Two electrons in an elliptic quantum dot

Two electrons in a trap with frequencies 1 and 3 have the relative Hamiltonian H = p² + ¼[x² + 9y²] + λ/r on ℝ², in oscillator units, with λ = 2. E₁ ≤ E₂ ≤ … are its triplet levels that are odd in x and even in y.

Bounds, including ρ, are rounded outwards (lower ones down, upper ones up). Gaps come from the printed numbers.

At λ = 0, the levels (i + ½) + 3(j + ½), with i odd and j even, begin with 3 at (1, 0), 5 at (3, 0), 7 at (5, 0), 9 at (1, 2), 9 at (7, 0) and 11 at (3, 2). The tangent 2/r ≥ 3/2.09 − r²/2.09³ takes 0.43815 off each squared trap frequency, leaving modes 0.74957 and 2.92606. So E₁ ≥ 4.022 from 1.43541 + 1.5 × 0.74957 + 0.5 × 2.92606 and E₂ ≥ 5.521 from 1.43541 + 3.5 × 0.74957 + 0.5 × 2.92606.

Trial functions are rᵏ cos lθ exp(−0.425r²), with θ the angle from the x axis and |l| ≤ k ≤ D. H sends rᵏ to (l² − k²)rᵏ⁻² + λrᵏ⁻¹ + (1.7k + 1.7)rᵏ + (1.5275 − 2 cos²θ)rᵏ⁺², and between l = 1, 3 and 5, cos²θ has diagonal 3/4, 1/2, 1/2 and couplings 1/4 and 1/4.

Levels rise with λ, and if Eₙ₊₁ ≥ ρ, a state with mean η < ρ and variance σ² proves Eₙ ≥ η − σ²/(ρ − η). So start from E₆ ≥ 11, and raise λ while the Ritz value of E₅ (D = 28) stays under that.
λ | Ritz values just below η | η − σ²/(ρ − η) | from here on
2 | 4.26, 6.09, 7.97, 9.86 | 10.0647 − (4.4×10⁻⁷)/(11 − 10.0647) | E₅ ≥ 10.064
2 | 4.26, 6.09, 7.97 | 9.8634 − (3.4×10⁻⁶)/(10.064 − 9.8634) | E₄ ≥ 9.863

At λ = 2, take ρ = 9.863. On the lowest three Ritz vectors, each negative eigenvalue μ of H − ρ against (H − ρ)² gives one of Lehmann's lower bounds ρ + 1/μ, from E₃ down. E₁'s gap is relative to its Coulomb shift 1.26.
D | functions | E₃ | E₂ | E₁ | σ² for E₁ | gap | time
4 | 6 | [6.04, 10.39] | [4.15, 6.88] | ≤ 4.400 | 0.94 | – | 7 ms
6 | 12 | [6.52, 8.82] | [4.49, 6.31] | [4.00, 4.29] | 0.24 | 23% | 10 ms
8 | 20 | [7.09, 8.25] | [5.86, 6.14] | [4.252, 4.264] | 0.045 | 0.95% | 10 ms
12 | 42 | [7.84, 7.99] | [6.0793, 6.0873] | [4.26026, 4.26044] | 0.00093 | 0.014% | 30 ms
16 | 72 | [7.9613, 7.9681] | [6.08560, 6.08580] | [4.2603896, 4.2603919] | 1.3×10⁻⁵ | 0.00018% | 50 ms
24 | 156 | [7.9675369, 7.9675410] | [6.085765124, 6.085765170] | [4.260391467, 4.260391469] | 1.4×10⁻⁹ | 1.6×10⁻⁷% | 0.10 s
For E₁ alone, ρ = 5.521 would have served too. E₁'s trial state has weights 0.8305, 0.1486, 0.0187, 0.0020, 0.0002 in l = 1, 3, 5, 7, 9, and under 0.0001 in each other l.